Sums of squares for a spin-½ chain with XXX, YY and Z terms

Each site n ∈ ℤ has a spin ½, with Pauli matrices Xₙ, Yₙ, Zₙ, and

H = Σₙ [−XₙXₙ₊₁Xₙ₊₂ − 1.5 YₙYₙ₊₁ − Zₙ].

Bound the ground-state energy per site, e, by writing H as a constant plus squares.

Bounds are rounded outwards (lower ones down, upper ones up), but values after ≈ are rounded to the nearest. Gaps come from the printed numbers.

Term by term, e ≥ −3.5. Anticommuting terms do better: (−X₁X₂X₃ − 1.5Y₃Y₄ − Z₃)² = 4.25, so e ≥ −√4.25 ≥ −2.062.

A square A†A has a nonnegative mean, and a Pauli string's lies in [−1, 1]. Write ≃ for equality once summed over translates.
A = 6 − 3Z₂ − 4Y₁Y₂ − iX₂Y₃ − 3X₂X₃X₄ has A†A = 71 − 36Z₂ − 48Y₁Y₂ − 6Y₂Y₃ − 6Z₃X₄ + 8Y₁Z₂Y₃ − 36X₂X₃X₄ ≃ 71 − 36Z₁ − 54Y₁Y₂ − 6Z₁X₂ − 36X₁X₂X₃ + 8Y₁Z₂Y₃.
B = 4 − 2Z₃ + iY₁X₂ − 3Y₂Y₃ − 2X₃X₄X₅ has B†B = 34 − 16Z₃ − 24Y₂Y₃ − 6Y₁Z₂Y₃ − 16X₃X₄X₅ ≃ 34 − 16Z₁ − 24Y₁Y₂ − 16X₁X₂X₃ − 6Y₁Z₂Y₃.
C = 4 − 2Z₃ + Z₂X₃ − 3Y₃Y₄ − 2X₁X₂X₃ has C†C = 34 − 16Z₃ + 8Z₂X₃ − 24Y₃Y₄ − 16X₁X₂X₃ ≃ 34 − 16Z₁ − 24Y₁Y₂ + 8Z₁X₂ − 16X₁X₂X₃.
The summand of H is then ≃ (3/208) A†A + (1/52) B†B + (9/832) C†C − 851/416, so e ≥ −851/416 ≈ −2.0457.

Matrix-product states of bond dimension χ give e ≤ −1.814 (χ = 2), −1.874 (χ = 4) and −1.880 (χ = 8 to 32). From its unrounded means, the best has ⟨A†A⟩ = 5.0, ⟨B†B⟩ = 3.64 and ⟨C†C⟩ = 2.1. With their weights these contribute 0.072 + 0.070 + 0.023 = 0.165, which up to rounding is its excess over −851/416. The best product state found has −1.667, which puts the correlation energy at about 0.213. Gaps to −1.880 below are fractions of that.

A semidefinite program finds the best squares built from all strings, of limited length, in a window of sites, with leftover terms of H bounded by their size:

most factors | most sites spanned | window | strings | e ≥ | gap | time
1 | 1 | 4 | 13 | −2.726 | 397% | 0.02 s
1 | 1 | 12 | 37 | −2.708 | 389% | 0.03 s
2 | 2 | 4 | 40 | −2.030 | 70% | 0.04 s
2 | 2 | 10 | 112 | −1.976 | 45% | 0.4 s
2 | 3 | 6 | 100 | −1.967 | 41% | 0.3 s
3 | 3 | 4 | 112 | −2.017 | 64% | 0.2 s
3 | 3 | 6 | 208 | −1.949 | 32% | 2 s
2 | 3 | 10 | 184 | −1.941 | 29% | 2 s

So −1.941 ≤ e ≤ −1.880. The lower bound comes from the row (2, 3, 10), by a separate certificate that is not printed. The row (2, 3, 6) falls from −1.967 to −1.982 when the squares may not use Xₙ anywhere, −1.980 without Yₙ, −1.978 without XₙXₙ₊₁, −1.972 without ZₙYₙ₊₁, −1.972 without YₙZₙ₊₁, −1.970 without XₙYₙ₊₂, −1.969 without XₙYₙ₊₁ and −1.969 without YₙXₙ₊₁. Other strings, which it uses no more than these, were not tested.

uncertified mean | best row's optimum | trial state
XₙXₙ₊₁Xₙ₊₂ | 0.466 | 0.416
YₙYₙ₊₁ | 0.754 | 0.689
Zₙ | 0.344 | 0.432
ZₙXₙ₊₁ | −0.132 | −0.220
YₙZₙ₊₁Yₙ₊₂ | 0.149 | 0.044